Bottom of the lowest band, from local energies, in a hexagonal lattice with plane group p6mm

A particle in the infinite continuum has H = −∇² + V, where

V = 0.4 C₁
C₁ = cos x + cos y + cos(x − y)

The coordinates are the phases bᵢ·r of the cell's reciprocal basis, so ∇² = ∂x² + ∂x∂y + ∂y², with energies in units of ħ²b₁²/2m. Reciprocal vectors G = (h, j) have integer entries, and |G|² = h² + hj + j². Bound the least energy E₀, which is measured from V's mean.

Bounds are rounded outwards (lower ones down, upper ones up). Percentages come from the printed numbers.

Term by term V ≥ −(0.4×3) = −1.2, and subdividing the cell proves V ≥ v = −0.601. To improve on E₀ ≥ −0.601, write H = (∇ + ∇S)†·(∇ + ∇S) + ε, with S real and periodic. Here ε = V + ∇²S − |∇S|² is the local energy of exp(−S). The first term is nonnegative and annihilates exp(−S), so min ε ≤ E₀ ≤ max ε (Barta).

Build S from C₁. Each symmetrized wave C below has −∇²C = tC, so its coefficient in ∇Cᵢ·∇Cⱼ is that in CᵢCⱼ times (tᵢ + tⱼ − t)/2.

wave | t | size at most
C₁ | 1 | 3
C₂ = cos(2x − y) + cos(x − 2y) + cos(x + y) | 3 | 3
C₃ = cos 2x + cos 2y + cos(2x − 2y) | 4 | 3

C₁² = 3/2 + C₁ + C₂ + (1/2) C₃, so |∇C₁|² = 3/2 + (1/2) C₁ − (1/2) C₂ − (1/2) C₃

For S = s₁C₁, ε has mean −1.5 s₁², and its terms include C₁ times 0.4 − s₁ − 0.5 s₁².

The coefficient 0.4 would make ∇²S cancel V. Tuned for a term-by-term estimate, S = 0.34 C₁ gives
ε = −0.1734 + 0.0022 C₁ + 0.0578 C₂ + 0.0578 C₃.
The waves add up to at most 0.3534 in size, so E₀ ≥ −0.527.

Tuned for the true minimum, S = 0.27 C₁ gives
ε = −0.10935 + 0.09355 C₁ + 0.03645 C₂ + 0.03645 C₃.
At (π, π/2), ε ≈ −0.203, and subdivision proves −0.206 ≤ ε ≤ 0.40 everywhere.

Since min ε is concave in S, it can be maximized numerically, and then proved by subdivision. The listed waves join S in order of their terms' sizes in the last ε above. The shortfall is measured from the upper end of −0.15964848 ≤ E₀ ≤ −0.15964847, which Ritz's method and a Schur complement give in 548 fully symmetric functions (the ground state is positive, so it has that symmetry).

waves in S | rounded coefficient of C₁ | E₀ ≥ | relative shortfall | time
C₁ | 0.27 | −0.206 | 29% | 18 ms
+ C₂, C₃ | 0.31 | −0.1673 | 4.8% | 34 ms
+ 3 more from the previous row's ε | 0.32 | −0.1610 | 0.85% | 0.1 s
+ 6 more from the previous row's ε | 0.32 | −0.159717 | 0.043% | 0.99 s
+ 12 more from the previous row's ε | 0.32 | −0.15964941 | 0.00059% | 4.7 s

The dual of the first row minimizes the energy over densities subject only to the uncertainty relation ⟨−∇²⟩ ≥ (1/4) ⟨C₁⟩²/⟨3/2 + (1/2) C₁ − (1/2) C₂ − (1/2) C₃⟩. These means are uncertified:

mean of | relaxed density | ground state
C₁ | −0.77 | −0.65
−∇² | 0.10 | 0.10

Second-order perturbation theory gives −0.4²×(3/2)/1 ≈ −0.2400, which is provably too low, by about 50% of |E₀|.